Bounds on the charge gap of thiazole in the Pariser–Parr–Pople model

The molecule is C₃H₃NS, with the SMILES c1cscn1. Its five heavy atoms, numbered in that order, have one π orbital each, and the five bonds are 1–2–3–4–5 and 1–5. The Hamiltonian is H = −t Σ hᵢⱼ + Σ εᵢnᵢ + U Σ nᵢ↑nᵢ↓ + Σ Vᵢⱼ(nᵢ − zᵢ)(nⱼ − zⱼ), where hᵢⱼ = Σσ (c†ᵢσ cⱼσ + h.c.) hops along a bond. Here t = 2.4 eV and U = 11.26 eV. The site energy εᵢ is −8 eV on sulfur 3, −2 eV on nitrogen 5, and 0 elsewhere. The core charge zᵢ is 2 on atom 3, and 1 elsewhere. The geometry is idealized as flat, with bonds of 1.4 Å and regular rings. The last sum has each pair of atoms once. At r Å apart, Vᵢⱼ is Ohno's form U/√(1 + (Ur/14.4)²) rounded to 0.01 eV, which at the shortest distances gives 7.59 eV at 1.40 Å and 5.54 eV at 2.265 Å.

E(N) is the lowest energy of this finite lattice model with N π electrons and any spin. We bound Δ = E(7) + E(5) − 2E(6), the model's ionization energy less its electron affinity.

Bounds are rounded outwards (lower ones down, upper ones up). Differences and percentages come from the printed numbers.

The Hückel levels are −9.3727, −4.3845, −1.6962, 2.1017 and 3.3518 eV, so six free electrons close a shell below a gap of 3.7979 eV. Atom by atom, the frontier orbitals are (0.52, 0.65, −0.06, −0.48, −0.28) at −1.6962 eV and (0.12, −0.47, 0.29, −0.74, 0.36) at 2.1017 eV. The interaction alone is least for occupations such as 12020, 12021 and 22021, with 5, 6 and 7 electrons.

energy | N = 5 | N = 6 | N = 7 | second difference
free electrons | −29.2106 | −30.9068 | −28.8051 | 3.7979
least interaction energy | −4.35 | −2.3 | 11.01 | 11.26
best determinant found (upper bounds) | −19.964 | −18.948 | −6.400 | 11.532
numerical eigenvector (upper bounds) | −20.467 | −19.461 | −6.736 | 11.719

The numerical eigenvectors have spins 1/2, 0 and 1/2. To prove Δ > 0, lower bounds on E(5) and E(7) must add up to more than 2×(−19.461) = −38.922 eV. For each N we minimize ⟨H⟩ over moments for which ⟨A†B⟩ is a positive semidefinite matrix and ⟨A†(Σnᵢ − N)⟩ = 0, and verify the dual solution in interval arithmetic. For N = 5 and 7 every multiplet has a member with total Sᶻ = ½, so that is fixed too. Operators that lead to an impossible sector are set to annihilate the state. Rung 0 draws A and B from 1, cᵢσ, nᵢ, nᵢ↑nᵢ↓, cᵢ↑cᵢ↓ and the spins Sᵢ, and each later rung adds a family, all together with adjoints, spin-rotated images and i ↔ j.

rung | added | most moments | seconds | E(5) ≥ | E(6) ≥ | E(7) ≥ | Δ ≥ | Δ ≤
0 | – | 145 | 0.2 | −24.050 | −22.611 | −8.788 | 6.084 | 18.019
1 | nᵢ↓cᵢ↑ on the 5 atoms | 205 | 0.3 | −22.056 | −20.993 | −8.099 | 8.767 | 14.783
2 | c†c and cc on all 10 pairs (the D, Q and G conditions) | 595 | 3.3 | −20.537 | −19.500 | −6.741 | 11.644 | 11.797
3 | Sᶻᵢcⱼ↑ + S⁻ᵢcⱼ↓ on the 5 bonds | 725 | 4.3 | −20.534 | −19.500 | −6.741 | 11.647 | 11.797
4 | nᵢcⱼ↑ on the 5 bonds | 965 | 6.3 | −20.527 | −19.499 | −6.741 | 11.654 | 11.795
5 | c†ⱼ↓cᵢ↑cᵢ↓ on the 5 bonds | 1275 | 9.7 | −20.514 | −19.480 | −6.741 | 11.667 | 11.757
6 | Sᶻᵢcₖ↑ + S⁻ᵢcₖ↓ on the 5 pairs i, k two bonds apart | 1595 | 18 | −20.498 | −19.474 | −6.739 | 11.685 | 11.745

Rung 0 is the first to prove Δ > 0. By the last, six electrons are favoured over both 5 and 7 for every chemical potential between −19.461 + 20.498 = 1.037 and −6.739 + 19.461 = 12.722 eV. From rung 0 on, the interaction provably widens the free gap of 3.7979 eV. Rung 2 shows that the determinants' 11.532 eV is too low. The last brackets on the three energies are 0.031, 0.013 and 0.003 eV wide, which makes that on Δ 0.060 eV wide, or 0.51% of the trial states' |Δ|.

Rung 6 gives these bounds when it is told less about the sector.

rung 6 with | E(5) ≥ | E(6) ≥ | E(7) ≥ | Δ ≥ | Δ ≤
no condition on Sᶻ | −20.538 | −19.474 | −6.758 | 11.626 | 11.745
only ⟨Σnᵢ⟩ = N | −20.540 | −19.474 | −6.759 | 11.623 | 11.745

These are some of the last rung's uncertified moments, with the trial states' in brackets.

moment | N = 5 | N = 6 | N = 7
⟨n₁⟩ | 0.694 (0.685) | 0.964 (0.963) | 1.047 (1.047)
⟨n₂⟩ | 1.133 (1.137) | 1.300 (1.300) | 1.453 (1.453)
⟨n₃⟩ | 1.039 (1.039) | 1.247 (1.247) | 1.552 (1.552)
⟨n₄⟩ | 0.940 (0.936) | 1.177 (1.177) | 1.495 (1.495)
⟨n₅⟩ | 1.194 (1.203) | 1.311 (1.312) | 1.454 (1.454)
Σ⟨nᵢ↑nᵢ↓⟩ | 0.979 (0.996) | 1.634 (1.637) | 2.279 (2.280)